Certifying the spin gap of an acyclic C₁₂H₁₄ non-Kekulé diradical in the Pariser–Parr–Pople model

The molecule is C₁₂H₁₄, with the SMILES [CH2]C([CH2])=C(C=C)C=C(C=C)C=C. Its 12 carbons, numbered in that order, have one π orbital each, and the 11 bonds are 1–2–3, 4–5–6, 7–8–9–10, 11–12, 2–4, 4–7 and 8–11. The Hamiltonian is H = −t Σ hᵢⱼ + U Σ nᵢ↑nᵢ↓ + Σ Vᵢⱼ(nᵢ − 1)(nⱼ − 1), where hᵢⱼ = Σσ (c†ᵢσ cⱼσ + h.c.) hops along a bond. Here t = 2.4 eV and U = 11.26 eV. The geometry is idealized as flat, with bonds of 1.4 Å and 120° angles; 1–2–4–5, 7–4–5–6, 2–4–7–8, 4–7–8–9, 11–8–9–10 and 7–8–11–12 are trans. The last sum has each pair of atoms once. At r Å apart, Vᵢⱼ is Ohno's form U/√(1 + (Ur/14.4)²) rounded to 0.01 eV, which at the shortest distances gives 7.59 eV at 1.40 Å, 5.25 eV at 2.425 Å and 4.68 eV at 2.80 Å.

For 12 π electrons in this finite lattice model, E(S) is the lowest energy with total spin S. Which spin lies lowest, and by how much?

Bounds are rounded outwards (lower ones down, upper ones up). Gaps and ratios come from the rounded numbers.

The Hückel levels are ±5.248, ±4.351, ±2.888, ±2.400, ±1.669 and 0 (twice) eV, so 12 free electrons leave an open shell, with two in the two orbitals at 0 eV. That level is spanned by |1⟩ − |3⟩ and |1⟩ − |4⟩ + |6⟩ + |8⟩ − |10⟩ − |12⟩. Atoms 1, 3, 4, 6, 8, 10 and 12 form one sublattice, against five in the other, so Ovchinnikov's rule suggests S = 1. The table has the first four of the seven possible spins.

S | multiplets | free electrons | E(S) ≤ (Lanczos vector)
0 | 226,512 | −33.11 | −23.146
1 | 382,239 | −33.11 | −23.409
2 | 196,625 | −29.77 | −20.840
3 | 44,044 | −24.97 | −17.546

The trial states suggest Δ = E(0) − E(1) ≈ 0.263 eV, but a positive lower bound on Δ needs a lower bound on E(0) above −23.409 eV. We minimize ⟨H⟩ over moments for which ⟨A†B⟩ is a positive semidefinite matrix, and verify the dual solution in interval arithmetic. The sector enters as ⟨A†Z⟩ = 0 for Z = Σnᵢ − 12 and the total Sᶻ − S and S⁺, which annihilate a multiplet's top state. Moments are averaged over particle–hole conjugation. Rung 0 draws A and B from 1, cᵢσ, nᵢ, nᵢ↑nᵢ↓, cᵢ↑cᵢ↓ and the spins Sᵢ, and each later rung adds a family, all together with adjoints, spin-rotated images and i ↔ j.

rung | added | moments | seconds | E(0) ≥ | E(1) ≥ | Δ ≥ | Δ ≤
0 | – | 311 and 552 | 0.8 | −33.112 | −33.112 | −9.703 | 9.966
1 | nᵢ↓cᵢ↑ on the 12 atoms | 408 and 750 | 1.2 | −27.789 | −27.257 | −4.380 | 4.111
2 | c†ᵢσ cⱼσ′ and cᵢσ cⱼσ′ on the 11 bonds | 809 and 1730 | 8.0 | −24.647 | −24.311 | −1.238 | 1.165
3 | Sᶻᵢcⱼ↑ + S⁻ᵢcⱼ↓ on the 11 bonds | 1113 and 2338 | 16 | −24.229 | −24.068 | −0.820 | 0.922
4 | nᵢcⱼ↑ on the 11 bonds | 1585 and 3295 | 39 | −24.039 | −23.891 | −0.630 | 0.745

No rung proves Δ > 0: the last leaves 0.893 eV between the bounds on E(0), which is 3.4 times the expected gap. The differences of each rung's two lower bounds, −0.532, −0.336, −0.161 and −0.148 eV from rung 1 on, are only estimates, and rungs 1, 2, 3 and 4 have the sign opposite to the trial states'.

Fixing Sᶻ = 0 alone could never prove this order, since the triplet has such a component too. At rung 2 the bound with no condition on the spin is −24.791 eV, against −24.647 eV for S = 0.

Some uncertified moments at rung 4, beside the trial states', are:

moment | S = 0, optimum | S = 0, trial | S = 1, optimum | S = 1, trial
⟨Sᶻ₁⟩ | 0.000 | 0.000 | 0.312 | 0.321
⟨Sᶻ₂⟩ | 0.000 | 0.000 | −0.070 | −0.085
⟨Sᶻ₃⟩ | 0.000 | 0.000 | 0.309 | 0.319
⟨Sᶻ₄⟩ | 0.000 | 0.000 | 0.121 | 0.159
⟨Sᶻ₅⟩ | 0.000 | 0.000 | −0.033 | −0.052
⟨Sᶻ₆⟩ | 0.000 | 0.000 | 0.121 | 0.132
⟨Sᶻ₇⟩ | 0.000 | 0.000 | −0.030 | −0.084
⟨Sᶻ₈⟩ | 0.000 | 0.000 | 0.112 | 0.145
⟨h₁₂⟩ | 1.194 | 1.271 | 1.190 | 1.206
⟨h₂₃⟩ | 1.203 | 1.282 | 1.201 | 1.212
⟨h₂₄⟩ | 0.802 | 0.517 | 0.792 | 0.742
⟨h₄₅⟩ | 0.935 | 0.882 | 0.920 | 0.860
⟨h₄₇⟩ | 1.234 | 1.363 | 1.188 | 1.180
⟨h₅₆⟩ | 1.567 | 1.609 | 1.582 | 1.632
⟨h₇₈⟩ | 1.136 | 0.981 | 1.165 | 1.171
⟨h₈₉⟩ | 0.926 | 0.897 | 0.888 | 0.834
electrons per orbital at −2.400 | 1.916 | 1.912 | 1.922 | 1.921
electrons per orbital at −1.669 | 1.872 | 1.854 | 1.859 | 1.860
electrons per orbital at 0.000 | 1.000 | 1.000 | 1.000 | 1.000
electrons per orbital at 1.669 | 0.128 | 0.146 | 0.141 | 0.140

For the plain Hubbard model on the same graph, in units of t, the first rungs give these lower bounds on Δ.

model | E(1) ≤ | E(0) ≤ | difference | rung 1 | rung 2 | rung 3
Hubbard, U = 1t | −11.229 | −11.162 | 0.067 | −0.331 | −0.285 | −0.099
Hubbard, U = 2t | −9.147 | −9.046 | 0.101 | −0.656 | −0.537 | −0.215
Hubbard, U = 4t | −6.279 | −6.170 | 0.109 | −1.065 | −0.844 | −0.347